From DQG towards DQG+T1+T2, one inequality at a time: singlet thioformaldehyde (H₂CS) with C–S at 1.9 Å, (6e, 5o)

The model geometry, chosen for the singlet, is planar C2v, with these bond lengths in Å: C–S 1.61; each C–H 1.10. Angle: H1–C–H2 115°. From there C–S is set to 1.9 Å, the pieces moving rigidly. H is the Coulomb Hamiltonian of 6 electrons in the 5 natural orbitals of a ¹A₁ CASSCF/cc-pVDZ solution, with 9 inner orbitals (5 a₁, 1 b₁, 3 b₂) kept full. This finite model is defined by its integrals in double precision, and its lower bounds say nothing about the continuum.

Orbitals (C2v labels; main atomic weights):
1 (a₁): S 3s
2 (a₁): σ(C–S); S 3p 51%, C 2p 35%
3 (b₁): π(C–S); S 3p 59%, C 2p 40%
4 (b₁): π*(C–S); C 2p 59%, S 3p 40%
5 (a₁): σ*(C–S); S 3p 46%, C 2p 30%

The determinant Φ with occupations |22200⟩ lies at −436.4707 hartree. E is H's lowest singlet eigenvalue, in millihartree (mEh) from there, and −E will be called the correlation energy. Starting from the DQG lower bound, how much does each short violated inequality of type T1 or T2 buy?

Energy bounds are rounded outwards (lower ones down, upper ones up). The gaps and percentages that follow come from the printed numbers.

⟨H⟩ is linear in the one- and two-electron density matrices (the moments), so its minimum under conditions that every state obeys is a lower bound, here certified in interval arithmetic. The minimizing moments are called the optimum. With annihilators a, occupations n = a†a and their total N, ⟨B†B⟩ ≥ 0 for any linear combination B of monomials aa (D), a†a† (Q) or a†a (G). For aaa (T1) or a†aa (T2), the three-electron terms cancel in ⟨B†B + BB†⟩ ≥ 0. The moments are spin-invariant, and obey the sum rules ⟨X(N − 6)⟩ = ⟨XS_z⟩ = 0 for X = 1 or a†a.

Full CI (28 ¹A₁ functions) gives a state Ψ with the leading weights |22200⟩ 0.891, |22020⟩ 0.069, |21111⟩ 0.022, |20202⟩ 0.011, |20022⟩ 0.0028, |20220⟩ 0.00079 and occupations 1.997, 1.948, 1.831, 0.172, 0.053. Ψ proves E ≤ −87.098 and is numerically exact, so a lower bound's gap to that is its own slack. DQG gives E ≥ −91.43, a gap of 5.0% of the correlation energy, and DQG+T1+T2 gives E ≥ −87.379 (0.32%, in 0.3 s). Each step below finds a few monomials that expose a violation in the last optimum, imposes the condition on all their combinations (a small block of its matrix), and minimizes again. Progress is given as a share of the way from DQG to DQG+T1+T2. Moments are uncertified, and those of the DQG optimum include the occupations 1.995, 1.944, 1.821, 0.182, 0.058.

Step 1. The optimum violates T2 on orbitals 2 [σ(C–S)], 3 [π(C–S)], 4 [π*(C–S)] and 5 [σ*(C–S)]. Take B₁ = a†₃↓a₄↑a₂↑ and B₂ = a†₄↓a₅↑a₄↑ (braces are anticommutators).
rounded mean of | Ψ | DQG
{B₁†, B₁} = n₂↑(1−n₃↓)n₄↑ + (1−n₂↑)n₃↓(1−n₄↑) = n₃↓ − n₂↑n₃↓ + n₂↑n₄↑ − n₃↓n₄↑ | 0.0804 | 0.0908
{B₂†, B₂} = n₄↑(1−n₄↓)n₅↑ + (1−n₄↑)n₄↓(1−n₅↑) | 0.0045 | 0.0016
{B₁†, B₂} = −[n₄↑ + (1−n₄↑)]a†₂↑a†₄↓a₅↑a₃↓ = −a†₂↑a†₄↓a₅↑a₃↓ | −0.0169 | −0.0215
In the last column the cross term's size exceeds the Cauchy–Schwarz limit √(0.0908×0.0016) = 0.0121. For B = B₁ + 3B₂, ⟨B†B + BB†⟩ = 0.0908 + 9×0.0016 − 6×0.0215 = −0.0238, against 0.0195 in Ψ. Then E ≥ −90.97, up by 0.46, and 11% of the way.

Step 2. The optimum violates T2 on orbitals 2 [σ(C–S)], 3 [π(C–S)], 4 [π*(C–S)] and 5 [σ*(C–S)]. Take B₁ = a†₂↓a₃↑a₂↑ and B₂ = a†₄↓a₅↑a₂↑.
rounded mean of | Ψ | after step 1
{B₁†, B₁} = n₂↑(1−n₂↓)n₃↑ + (1−n₂↑)n₂↓(1−n₃↑) = n₂↓ − n₂↑n₂↓ + n₂↑n₃↑ − n₂↓n₃↑ | 0.0049 | 0.0065
{B₂†, B₂} = n₂↑(1−n₄↓)n₅↑ + (1−n₂↑)n₄↓(1−n₅↑) | 0.0021 | −0.0003
{B₁†, B₂} = [n₂↑ + (1−n₂↑)]a†₃↑a†₄↓a₅↑a₂↓ = a†₃↑a†₄↓a₅↑a₂↓ | −0.0024 | −0.0041
The last column's −0.0003 for B₂ is already impossible, and the cross term makes it worse. For B = B₁ + 2B₂, ⟨B†B + BB†⟩ = 0.0065 − 4×0.0003 − 4×0.0041 = −0.0111, against 0.0037 in Ψ. Then E ≥ −90.76, up by 0.21, and 17% of the way.

Step 3. The optimum violates T2 on orbitals 2 [σ(C–S)], 3 [π(C–S)] and 5 [σ*(C–S)]. Take B₁ = a†₃↓a₃↑a₂↑ and B₂ = a†₅↓a₅↑a₂↑.
rounded mean of | Ψ | after step 2
{B₁†, B₁} = n₂↑n₃↑(1−n₃↓) + (1−n₂↑)(1−n₃↑)n₃↓ = n₃↓ + n₂↑n₃↑ − n₂↑n₃↓ − n₃↑n₃↓ | 0.0046 | 0.0034
{B₂†, B₂} = n₂↑n₅↑(1−n₅↓) + (1−n₂↑)(1−n₅↑)n₅↓ | 0.0035 | 0.0011
{B₁†, B₂} = [n₂↑ + (1−n₂↑)]a†₃↑a†₅↓a₅↑a₃↓ = a†₃↑a†₅↓a₅↑a₃↓ | 0.0034 | 0.0039
In the last column the cross term's size exceeds the Cauchy–Schwarz limit √(0.0034×0.0011) = 0.0019. For B = B₁ − B₂, ⟨B†B + BB†⟩ = 0.0034 + 0.0011 − 2×0.0039 = −0.0033, against 0.0013 in Ψ. Then E ≥ −90.65, up by 0.11, and 19% of the way.

Step 4. The optimum violates T2 on orbitals 2 [σ(C–S)], 3 [π(C–S)], 4 [π*(C–S)] and 5 [σ*(C–S)]. Take B₁ = a†₄↓a₃↑a₂↑, B₂ = a†₃↓a₄↑a₂↑ and B₃ = a†₃↓a₅↑a₃↑.
rounded mean of | Ψ | after step 3
{B₁†, B₁} = n₂↑n₃↑(1−n₄↓) + (1−n₂↑)(1−n₃↑)n₄↓ = n₄↓ + n₂↑n₃↑ − n₂↑n₄↓ − n₃↑n₄↓ | 0.8949 | 0.8905
{B₂†, B₂} = n₂↑(1−n₃↓)n₄↑ + (1−n₂↑)n₃↓(1−n₄↑) | 0.0804 | 0.0876
{B₃†, B₃} = n₃↑(1−n₃↓)n₅↑ + (1−n₃↑)n₃↓(1−n₅↑) | 0.0149 | 0.0127
{B₁†, B₂} = −[n₂↑ + (1−n₂↑)]a†₃↑a†₃↓a₄↓a₄↑ = −a†₃↑a†₃↓a₄↓a₄↑ | 0.2537 | 0.2632
{B₁†, B₃} = −[n₃↑ + (1−n₃↑)]a†₂↑a†₃↓a₅↑a₄↓ = −a†₂↑a†₃↓a₅↑a₄↓ | 0.0856 | 0.0860
{B₂†, B₃} = [(1−n₃↓) + n₃↓]a†₂↑a†₄↑a₅↑a₃↑ = a†₂↑a†₄↑a₅↑a₃↑ | 0.0315 | 0.0337
For B = B₁ − 5B₂ + 7B₃, the last column gives ⟨B†B + BB†⟩ = 0.8905 + 25×0.0876 + 49×0.0127 − 10×0.2632 + 14×0.0860 − 70×0.0337 = −0.0842, against 0.0914 in Ψ. Then E ≥ −90.55, up by 0.10, and 22% of the way.

Step 5. The optimum violates T2 on orbitals 2 [σ(C–S)], 3 [π(C–S)], 4 [π*(C–S)] and 5 [σ*(C–S)]. Take B₁ = a†₅↓a₅↑a₄↑ and B₂ = a†₃↓a₅↑a₂↑.
rounded mean of | Ψ | after step 4
{B₁†, B₁} = n₄↑n₅↑(1−n₅↓) + (1−n₄↑)(1−n₅↑)n₅↓ = n₅↓ + n₄↑n₅↑ − n₄↑n₅↓ − n₅↑n₅↓ | 0.0048 | 0.0066
{B₂†, B₂} = n₂↑(1−n₃↓)n₅↑ + (1−n₂↑)n₃↓(1−n₅↑) | 0.0015 | 0.0003
{B₁†, B₂} = [n₅↑ + (1−n₅↑)]a†₃↓a†₄↑a₅↓a₂↑ = a†₃↓a†₄↑a₅↓a₂↑ | −0.0024 | −0.0032
In the last column the cross term's size exceeds the Cauchy–Schwarz limit √(0.0066×0.0003) = 0.0014. For B = B₁ + 2B₂, ⟨B†B + BB†⟩ = 0.0066 + 4×0.0003 − 4×0.0032 = −0.0050, against 0.0012 in Ψ. Then E ≥ −90.40, up by 0.15, and 25% of the way.

Step 6. The optimum violates T1 on orbitals 1 [S 3s], 2 [σ(C–S)], 3 [π(C–S)], 4 [π*(C–S)] and 5 [σ*(C–S)]. Take B₁ = a₂↑a₁↓a₁↑, B₂ = a₅↑a₄↑a₃↓ and B₃ = a₅↓a₅↑a₂↑, with {B₁†, B₂} = 0.
rounded mean of | Ψ | after step 5
{B₁†, B₁} = n₁↑n₁↓n₂↑ + (1−n₁↑)(1−n₁↓)(1−n₂↑) = 1 − n₁↑ − n₁↓ − n₂↑ + n₁↑n₁↓ + n₁↑n₂↑ + n₁↓n₂↑ | 0.9722 | 0.9708
{B₂†, B₂} = n₃↓n₄↑n₅↑ + (1−n₃↓)(1−n₄↑)(1−n₅↑) | 0.0045 | 0.0053
{B₃†, B₃} = n₂↑n₅↑n₅↓ + (1−n₂↑)(1−n₅↑)(1−n₅↓) | 0.0021 | 0.0022
{B₁†, B₃} = [n₂↑ + (1−n₂↑)]a†₁↑a†₁↓a₅↓a₅↑ = a†₁↑a†₁↓a₅↓a₅↑ | −0.0246 | −0.0379
{B₂†, B₃} = −[n₅↑ + (1−n₅↑)]a†₃↓a†₄↑a₅↓a₂↑ = −a†₃↓a†₄↑a₅↓a₂↑ | 0.0024 | 0.0029
For B = B₁ − 9B₂ + 18B₃, the last column gives ⟨B†B + BB†⟩ = 0.9708 + 81×0.0053 + 324×0.0022 − 36×0.0379 − 324×0.0029 = −0.1911, against 0.3539 in Ψ. Then E ≥ −90.32, up by 0.08, and 27% of the way.

Step 7. The optimum violates T2 on orbitals 1 [S 3s], 2 [σ(C–S)] and 4 [π*(C–S)]. Take B₁ = a†₄↓a₂↑a₁↑ and B₂ = a†₁↓a₄↑a₁↑.
rounded mean of | Ψ | after step 6
{B₁†, B₁} = n₁↑n₂↑(1−n₄↓) + (1−n₁↑)(1−n₂↑)n₄↓ = n₄↓ + n₁↑n₂↑ − n₁↑n₄↓ − n₂↑n₄↓ | 0.89895 | 0.89376
{B₂†, B₂} = n₁↑(1−n₁↓)n₄↑ + (1−n₁↑)n₁↓(1−n₄↑) | 0.00026 | 0.00002
{B₁†, B₂} = [n₁↑ + (1−n₁↑)]a†₁↓a†₂↑a₄↓a₄↑ = a†₁↓a†₂↑a₄↓a₄↑ | 0.01278 | 0.01782
In the last column the cross term's size exceeds the Cauchy–Schwarz limit √(0.89376×0.00002) = 0.00423. For B = B₁ − 31B₂, ⟨B†B + BB†⟩ = 0.89376 + 961×0.00002 − 62×0.01782 = −0.19186, against 0.35645 in Ψ. Then E ≥ −90.27, up by 0.05, and 29% of the way.

Step 8. The optimum violates T2 on orbitals 2 [σ(C–S)], 3 [π(C–S)], 4 [π*(C–S)] and 5 [σ*(C–S)]. Take B₁ = a†₄↓a₅↑a₃↑, B₂ = a†₃↓a₄↑a₂↑ and B₃ = a†₄↓a₅↑a₄↑, with {B₁†, B₂} = 0.
rounded mean of | Ψ | after step 7
{B₁†, B₁} = n₃↑(1−n₄↓)n₅↑ + (1−n₃↑)n₄↓(1−n₅↑) = n₄↓ − n₃↑n₄↓ + n₃↑n₅↑ − n₄↓n₅↑ | 0.0808 | 0.0882
{B₂†, B₂} = n₂↑(1−n₃↓)n₄↑ + (1−n₂↑)n₃↓(1−n₄↑) | 0.0804 | 0.0879
{B₃†, B₃} = n₄↑(1−n₄↓)n₅↑ + (1−n₄↑)n₄↓(1−n₅↑) | 0.0045 | 0.0044
{B₁†, B₃} = [(1−n₄↓)n₅↑ − n₄↓(1−n₅↑)]a†₃↑a₄↑ = −(n₄↓ − n₅↑)a†₃↑a₄↑ | 0.0020 | 0.0081
{B₂†, B₃} = −[n₄↑ + (1−n₄↑)]a†₂↑a†₄↓a₅↑a₃↓ = −a†₂↑a†₄↓a₅↑a₃↓ | −0.0169 | −0.0197
For B = B₁ − 2B₂ − 8B₃, the last column gives ⟨B†B + BB†⟩ = 0.0882 + 4×0.0879 + 64×0.0044 − 16×0.0081 − 32×0.0197 = −0.0386, against 0.1176 in Ψ. Then E ≥ −90.22, up by 0.05, and 30% of the way.

Some later steps, taken in the same way:
step | type | the block's lowest eigenvalue | E ≥ | of the way | gap over −E
10 | T1 | −0.00041 | −90.17 | 31% | 3.5%
15 | T2 | −0.00030 | −90.00 | 35% | 3.3%
20 | T1 | −0.00044 | −89.82 | 40% | 3.1%
30 | T2 | −0.000097 | −89.72 | 42% | 3.0%
40 | T2 | −0.00011 | −89.63 | 44% | 2.9%

At step 10, withdrawing the block of step 1, 2, 3, 4, 5, 6, 7 or 8 would cost under 0.01, under 0.01, 0.30, 0.16, under 0.01, 0.10, 0.09 or 0.04 mEh. After step 40, the whole matrices still have an eigenvalue of −0.0017 in T1 and −0.0036 in T2.